Weighted clusters for the transverse-field Ising antiferromagnet on the J₁–J₂ square lattice, J = (1, 0.3), h = 1

Spins 1/2 with Pauli matrices X, Y, Z sit on the infinite J₁–J₂ square lattice. Its 2D cell has one site (A), and A(1,0) is A shifted by (1,0) cells. Each cell's four bonds form two symmetry classes:
class 1, J₁ = 1: A–A(1,0), A–A(0,1) (first neighbours, making a connected net)
class 2, J₂ = 0.3: A–A(1,1), A–A(1,−1) (second neighbours, making separate nets)
H = Σ J ZᵢZⱼ − h Σ Xᵢ counts each bond once, with h = 1. Bound the ground-state energy per site, e.

Bounds are rounded outwards (lower ones down, upper ones up). Gaps and percentages come from the printed numbers.

Let z₁, z₂ be the means of ⟨ZZ⟩ over each class and x that of ⟨X⟩ over the sites. Then e = 2z₁ + 0.6 z₂ − x. A site's X term anticommutes with its half of its bonds, of norm 2.6. Their squares add, so e ≥ −√(1² + 2.6²) ≥ −2.7857.

Any state bounds e from above. These repeat a unit along the given cell vectors, perhaps with commuting or disjoint gates on top, so that interval arithmetic can evaluate them on the infinite lattice.
optimized unit | repeated by | e ≤
two unentangled spins | (1,1) (1,−1) | −1.5785
two spins with 8 commuting gates exp(−iθSᶻSᶻ), one a bond, in local axes | (1,1) (1,−1) | −1.5833
one 16-site cluster | (4,0) (0,4) | −1.5821
one 16-site cluster joined by three 4-site gates | (4,0) (0,4) | −1.5835

For Anderson's cluster bound, spread one cell's total couplings, 2 for z₁, 0.6 for z₂ and −1 for x, over the matching terms in a cluster, to make an operator W. Averaged over its symmetry copies, ⟨W⟩ = e in the ground state, so e ≥ λ for its lowest eigenvalue λ. The weights can be tuned, and other terms added with weights that cancel over equivalent places, since neither changes that average. These are six of 50 clusters tried with tuned weights, each the best trade-off of bound and simplicity in its size range, except IV, picked as a weaker contrast:
I, A with four of its eight neighbours: A, A(1,0), A(−1,0), A(0,1), A(0,−1)
II, a tetrahedron with three of its twelve neighbours: A, A(1,0), A(0,−1), A(1,−1), A(−1,−2), A(−1,−1), A(0,−2)
III, a class-1 bond with six of its ten neighbours: A, A(1,0), A(−1,0), A(2,0), A(0,1), A(0,−1), A(1,1), A(1,−1)
IV, a tetrahedron with four of its twelve neighbours: A, A(1,0), A(0,−1), A(1,−1), A(−1,1), A(2,1), A(−1,−2), A(2,−2)
V, a class-1 bond with six of its ten neighbours and two further sites: A, A(1,0), A(−1,0), A(2,0), A(−2,0), A(3,0), A(0,1), A(0,−1), A(1,1), A(1,−1)
VI, a tetrahedron with eight of its twelve neighbours: A, A(1,0), A(0,−1), A(1,−1), A(−1,0), A(0,1), A(2,0), A(1,1), A(−1,−1), A(0,−2), A(2,−1), A(1,−2)

The table has certified lower bounds on e, with the number of free weights in brackets. The gap is from a row's best bound to the best trial state's energy, relative to that energy's magnitude, 1.5835.
cluster | sites | bonds by class | equal weights | tuned weights | added pair terms | added three-site terms | gap | seconds
I | 5 | 4+4 | −1.7401 | −1.5932 (1) | none free | none free | 0.61% | 0.1
II | 7 | 8+6 | −1.6242 | −1.5889 (5) | −1.5878 (11) | −1.5870 (37) | 0.22% | 0.5
III | 8 | 9+8 | −1.6779 | −1.5864 (6) | −1.5851 (20) | −1.5850 (78) | 0.095% | 2
IV | 8 | 4+6 | −2.4735 | −1.6097 (2) | −1.5978 (4) | −1.5972 (6) | 0.87% | 0.6
V | 10 | 11+8 | −1.6535 | −1.5860 (8) | −1.5843 (33) | −1.5841 (156) | 0.038% | 46
VI | 12 | 16+14 | −1.6223 | −1.5848 (5) | −1.5840 (16) | not run | 0.032% | 5
On VI, tuned weights close 97% of the gap from −1.6223 and added pair terms 2.1%. The 7 sites of II beat the 8 of IV by 0.0102.

Number the sites of III from 1 to 8. Each row's terms share its weight evenly.
for | terms | equal weight | mean in a ground state of that W | tuned weight
z₁ | 1–2 | 2/9 | −0.916 | 0.5
z₁ | 1–3, 2–4 | 4/9 | −0.516 | 0.46
z₁ | 1–5, 1–6, 2–7, 2–8 | 8/9 | −0.850 | 0.96
z₁ | 5–7, 6–8 | 4/9 | −0.830 | 0.08
z₂ | 1–7, 1–8, 2–5, 2–6 | 0.3 | 0.839 | 0.27
z₂ | 3–5, 3–6, 4–7, 4–8 | 0.3 | 0.428 | 0.33
x | 1, 2 | −0.25 | 0.269 | −0.79
x | 3, 4 | −0.25 | 0.852 | −0.03
x | 5, 6, 7, 8 | −0.5 | 0.442 | −0.18
Equal weights let z₁ be −0.916 on 1–2 but −0.516 on the equivalent 1–3. Tuning gives these two terms the weights 0.50 and 0.23, and both means become −0.848 in a mixture of the tuned W's lowest states. With these rounded weights, interval Cholesky factorization proves W ≥ −1.5866, so e ≥ −1.5866. The table's −1.5864 comes from a separate certificate, with the weights tuned to seven decimals.

That optimum still tells apart operators that the lattice makes equivalent. Added terms equalize the set below, the best of up to four tried, using one of the 14 further free weights.
added terms | mean beforehand | weight
X₁X₇, X₁X₈, X₂X₅, X₂X₆ | 0.155 | 0.038
X₃X₅, X₃X₆, X₄X₇, X₄X₈ | 0.135 | −0.038
The nine earlier weights are now 0.504, 0.493, 0.944, 0.059, 0.199, 0.401, −0.842, −0.005, −0.153. With this rounding, W ≥ −1.5859, so e ≥ −1.5859, a gain of 0.0007. The table's −1.5851 comes from a separate certificate, with all 20 free weights tuned to seven decimals.

The best lower bound is the table's entry for VI with added pair terms, whose certificate isn't printed. So −1.5840 ≤ e ≤ −1.5835. Diagonalizing 16 sites with periods (4,0) (0,4) gives an uncertified −1.5837.

Retuning cluster V, without added terms, at other values of h gives these bounds, beside its uncertified means:
h | e ≥ | z₁ | z₂ | x
0.25 | −1.4112 | −0.99 | 0.99 | 0.09
0.5 | −1.4451 | −0.97 | 0.97 | 0.18
0.75 | −1.5027 | −0.92 | 0.92 | 0.28
1.25 | −1.6995 | −0.73 | 0.69 | 0.52
1.5 | −1.8510 | −0.55 | 0.45 | 0.69
2 | −2.2512 | −0.28 | 0.09 | 0.87
Used as a trial state at another h, the original ground state has energy e + (−x)(h − 1), which can't be below that row's bound. Since e ≤ −1.5835, h = 1.25 gives x ≤ (−1.6995 + 1.5835)/(−0.25) ≤ 0.464 and h = 0.75 gives x ≥ (−1.5027 + 1.5835)/0.25 ≥ 0.323.